Density-matrix bounds for BrCCl as Cl–C–Br bends, (8e, 7o)

The model geometry is Cs, with these bond lengths in Å: C–Cl 1.71; C–Br 1.89. Angle: Br–C–Cl 110°. From there the angle Cl–C–Br is set to θ = 90°, 105°, 120°, 135°, 150°, 165° and 180°. At each point H is the Coulomb Hamiltonian of 8 electrons in the 7 natural orbitals of a ¹A′ CASSCF/def2-SVP solution, with 25 inner orbitals (19 a′, 6 a″) kept full. This finite model is defined by its integrals in double precision, and its lower bounds say nothing about the continuum.

Orbitals at 105° (Cs labels; main atomic weights):
1 (a″): π(C–Cl, C–Br); Cl 3p 54%, Br 4p 28%
2 (a′): σ(C–Cl); Cl 3p 46%, C 2s 32%
3 (a′): σ(C–Br); Br 4p 47%, C 2p 33%
4 (a′): on C; C 2p 51%, C 2s 40%
5 (a″): π*(C–Cl, C–Br); C 2p 82%, Cl 3p 10%
6 (a′): σ*(C–Br); C 2p 44%, Br 4p 38%
7 (a′): σ*(C–Cl); C 2p 46%, Cl 3p 34%

E(θ) is H's lowest singlet eigenvalue, in millihartree (mEh) from −3069.162 hartree. The correlation energy will mean its depth below the restricted Hartree–Fock solution of H that is reached from Φ, the closed-shell determinant of these orbitals with most weight in that state. How do the lower bounds hold up along this path, and do MP2 or coupled cluster fall below them?

Energy bounds are rounded outwards (lower ones down, upper ones up), and MP2, CCSD and CCSD(T) energies towards E. The bounds' gaps, and the percentages that follow, come from the printed numbers.

⟨H⟩ is linear in the one- and two-electron density matrices (the moments), so its minimum under conditions that every state obeys is a lower bound, here certified in interval arithmetic. The minimizing moments are called the optimum. With annihilators a, occupations n = a†a and their total N, ⟨B†B⟩ ≥ 0 for any linear combination B of monomials aa (D), a†a† (Q) or a†a (G). For aaa (T1) or a†aa (T2), the three-electron terms cancel in ⟨B†B + BB†⟩ ≥ 0. The moments are spin-invariant, and obey the sum rules ⟨X(N − 8)⟩ = ⟨XS_z⟩ = 0 for X = 1 or a†a.

Full CI gives the trial state Ψ (¹A′), which is numerically exact, so the gaps below are the lower bounds' own slack.
θ | natural occupations | weight of Φ | correlation energy | E ≤
90° | 1.98 1.98 1.97 1.93 0.07 0.04 0.03 | 0.93 | 77.9 | −44.255
105° | 1.98 1.97 1.97 1.93 0.08 0.04 0.03 | 0.93 | 76.8 | −77.166
120° | 1.98 1.97 1.97 1.92 0.09 0.04 0.03 | 0.92 | 76.9 | −74.522
135° | 1.98 1.97 1.97 1.91 0.10 0.04 0.03 | 0.92 | 78.1 | −53.342
150° | 1.98 1.97 1.96 1.88 0.12 0.05 0.03 | 0.90 | 80.2 | −20.691
165° | 1.98 1.97 1.96 1.83 0.17 0.07 0.03 | 0.87 | 80.4 | 17.031
180° | 1.98 1.97 1.97 1.73 0.25 0.07 0.02 | 0.83 | 69.5 | 43.526

Lower bounds, with each gap as a share of the correlation energy:
θ | DQ | DQG | DQG+T1 | DQG+T1+T2
90° | −327 (363%) | −51.50 (9.3%) | −47.50 (4.2%) | −44.615 (0.46%)
105° | −348 (353%) | −84.54 (9.6%) | −80.53 (4.4%) | −77.518 (0.46%)
120° | −341 (347%) | −82.29 (10%) | −78.11 (4.7%) | −74.876 (0.46%)
135° | −321 (343%) | −61.85 (11%) | −57.27 (5.0%) | −53.713 (0.48%)
150° | −293 (340%) | −30.35 (12%) | −25.06 (5.4%) | −21.101 (0.51%)
165° | −258 (342%) | 5.72 (14%) | 12.02 (6.2%) | 16.548 (0.60%)
180° | −216 (373%) | 30.72 (18%) | 37.86 (8.2%) | 43.039 (0.70%)
mean seconds | 0.05 | 0.1 | 0.2 | 1.4

Next is the DQG optimum, uncertified. An eigenvalue is the least value of a condition's mean square over B with coefficients of norm 1 (– if above −10⁻⁵). At 180° another singlet is so close that the optimum may resemble a mixture of states.
θ | DQG gap | largest difference from Ψ's occupations | T1 eigenvalue | T2 eigenvalue | gap closed by T1
90° | 7.245 | 0.017 | −0.0085 | −0.012 | 55%
105° | 7.374 | 0.019 | −0.0090 | −0.011 | 54%
120° | 7.768 | 0.021 | −0.0095 | −0.011 | 54%
135° | 8.508 | 0.025 | −0.0095 | −0.012 | 54%
150° | 9.659 | 0.032 | −0.0099 | −0.015 | 55%
165° | 11.311 | 0.033 | −0.013 | −0.019 | 56%
180° | 12.806 | 0.050 | −0.016 | −0.023 | 56%

At 105°, Ψ has the leading weights |2222000⟩ 0.928, |2220200⟩ 0.025, |2202020⟩ 0.0058 (digits are occupations of that point's natural orbitals, in order). The DQG optimum violates T2, for example on orbitals 2 [σ(C–Cl)], 4 [on C] and 5 [π*(C–Cl, C–Br)]. Take B₁ = a†₂↓a₅↓a₄↑ and B₂ = a†₂↓a₅↓a₂↑ (braces are anticommutators).
rounded mean of | Ψ | DQG
{B₁†, B₁} = (1−n₂↓)n₄↑n₅↓ + n₂↓(1−n₄↑)(1−n₅↓) = n₂↓ − n₂↓n₄↑ − n₂↓n₅↓ + n₄↑n₅↓ | 0.0081 | 0.0076
{B₂†, B₂} = n₂↑(1−n₂↓)n₅↓ + (1−n₂↑)n₂↓(1−n₅↓) | 0.0065 | 0.0026
{B₁†, B₂} = [(1−n₂↓)n₅↓ − n₂↓(1−n₅↓)]a†₄↑a₂↑ = −(n₂↓ − n₅↓)a†₄↑a₂↑ | 0.0041 | 0.0060
In the last column the cross term's size exceeds the Cauchy–Schwarz limit √(0.0076×0.0026) = 0.0044. For B = B₁ − B₂, ⟨B†B + BB†⟩ = 0.0076 + 0.0026 − 2×0.0060 = −0.0018, against 0.0064 in Ψ. Alone, this 2×2 block gives E ≥ −84.49, closing 0.7% of the gap.

That optimum also violates T1, for example on orbitals 3 [σ(C–Br)], 4 [on C], 6 [σ*(C–Br)] and 7 [σ*(C–Cl)]. Take B₁ = a₇↑a₄↑a₃↑ and B₂ = a₆↑a₄↑a₃↑.
rounded mean of | Ψ | DQG
{B₁†, B₁} = n₃↑n₄↑n₇↑ + (1−n₃↑)(1−n₄↑)(1−n₇↑) = 1 − n₃↑ − n₄↑ − n₇↑ + n₃↑n₄↑ + n₃↑n₇↑ + n₄↑n₇↑ | 0.0083 | 0.0081
{B₂†, B₂} = n₃↑n₄↑n₆↑ + (1−n₃↑)(1−n₄↑)(1−n₆↑) | 0.0026 | 0.0015
{B₁†, B₂} = [n₃↑n₄↑ − (1−n₃↑)(1−n₄↑)]a†₇↑a₆↑ = −(1 − n₃↑ − n₄↑)a†₇↑a₆↑ | −0.0033 | −0.0049
In the last column the cross term's size exceeds the Cauchy–Schwarz limit √(0.0081×0.0015) = 0.0035. For B = B₁ + 2B₂, ⟨B†B + BB†⟩ = 0.0081 + 4×0.0015 − 4×0.0049 = −0.0055, against 0.0055 in Ψ. Alone, this 2×2 block gives E ≥ −84.50, closing 0.5% of the gap.

At 180°, where the DQG gap is largest in mEh, Ψ has the leading weights |2222000⟩ 0.830, |2220200⟩ 0.112, |2220020⟩ 0.018. The DQG optimum violates T2, for example on orbitals 3 [σ(C–Cl, C–Br)], 4 [C 2pπ] and 7 [σ*(C–Cl, C–Br)]. For B = a†₄↓a₇↑a₃↑, {B†, B} = n₃↑(1−n₄↓)n₇↑ + (1−n₃↑)n₄↓(1−n₇↑) = n₄↓ − n₃↑n₄↓ + n₃↑n₇↑ − n₄↓n₇↑ has the mean 0.005 in Ψ, but −0.005 in that optimum. Alone, this inequality gives E ≥ 30.85, closing 1.0% of the gap.

That optimum also violates T1, for example on orbitals 2 [σ(C–Cl, C–Br)], 4 [C 2pπ], 5 [π*(C–Cl, C–Br)] and 6 [σ*(C–Cl, C–Br)]. Take B₁ = a₅↑a₄↑a₂↓ and B₂ = a₆↑a₅↑a₄↓.
rounded mean of | Ψ | DQG
{B₁†, B₁} = n₂↓n₄↑n₅↑ + (1−n₂↓)(1−n₄↑)(1−n₅↑) = 1 − n₂↓ − n₄↑ − n₅↑ + n₂↓n₄↑ + n₂↓n₅↑ + n₄↑n₅↑ | 0.0070 | 0.0064
{B₂†, B₂} = n₄↓n₅↑n₆↑ + (1−n₄↓)(1−n₅↑)(1−n₆↑) | 0.0015 | 0.0048
{B₁†, B₂} = −[n₅↑ + (1−n₅↑)]a†₂↓a†₄↑a₆↑a₄↓ = −a†₂↓a†₄↑a₆↑a₄↓ | −0.0001 | −0.0086
In the last column the cross term's size exceeds the Cauchy–Schwarz limit √(0.0064×0.0048) = 0.0055. For B = B₁ + B₂, ⟨B†B + BB†⟩ = 0.0064 + 0.0048 − 2×0.0086 = −0.0060, against 0.0083 in Ψ. Alone, this 2×2 block gives E ≥ 30.75, closing 0.2% of the gap.

MP2, CCSD (iterated from the CISD amplitudes) and CCSD(T) are floating-point values for the same H, on the restricted Hartree–Fock solution that Φ relaxes to.
θ | HOMO–LUMO gap (hartree) | MP2 | CCSD | CCSD(T)
90° | 0.56 | −24.3 | −42.30 | −43.93
105° | 0.54 | −57.0 | −75.32 | −76.86
120° | 0.52 | −53.6 | −72.83 | −74.23
135° | 0.49 | −31.0 | −51.77 | −53.04
150° | 0.46 | 3.6 | −19.23 | −20.37
165° | 0.42 | 43.3 | 18.45 | 17.43
180° | 0.39 | 67.1 | 45.7 | 44.50
All the values shown lie above the upper bounds, and so above E.

One point's lower bound and another's upper bound enclose E(180°) − E(105°), which the trial energies put at 120.692.
conditions | at least | at most | width over that
DQG | 30.72 − (−77.166) = 107.886 | 43.526 − (−84.54) = 128.066 | 17%
DQG+T1 | 37.86 − (−77.166) = 115.026 | 43.526 − (−80.53) = 124.056 | 7.5%
DQG+T1+T2 | 43.039 − (−77.166) = 120.205 | 43.526 − (−77.518) = 121.044 | 0.70%
DQG+T1+T2 proves that 105° is the lowest of these points in this orbital space, whereas DQG+T1 cannot rule out 120°.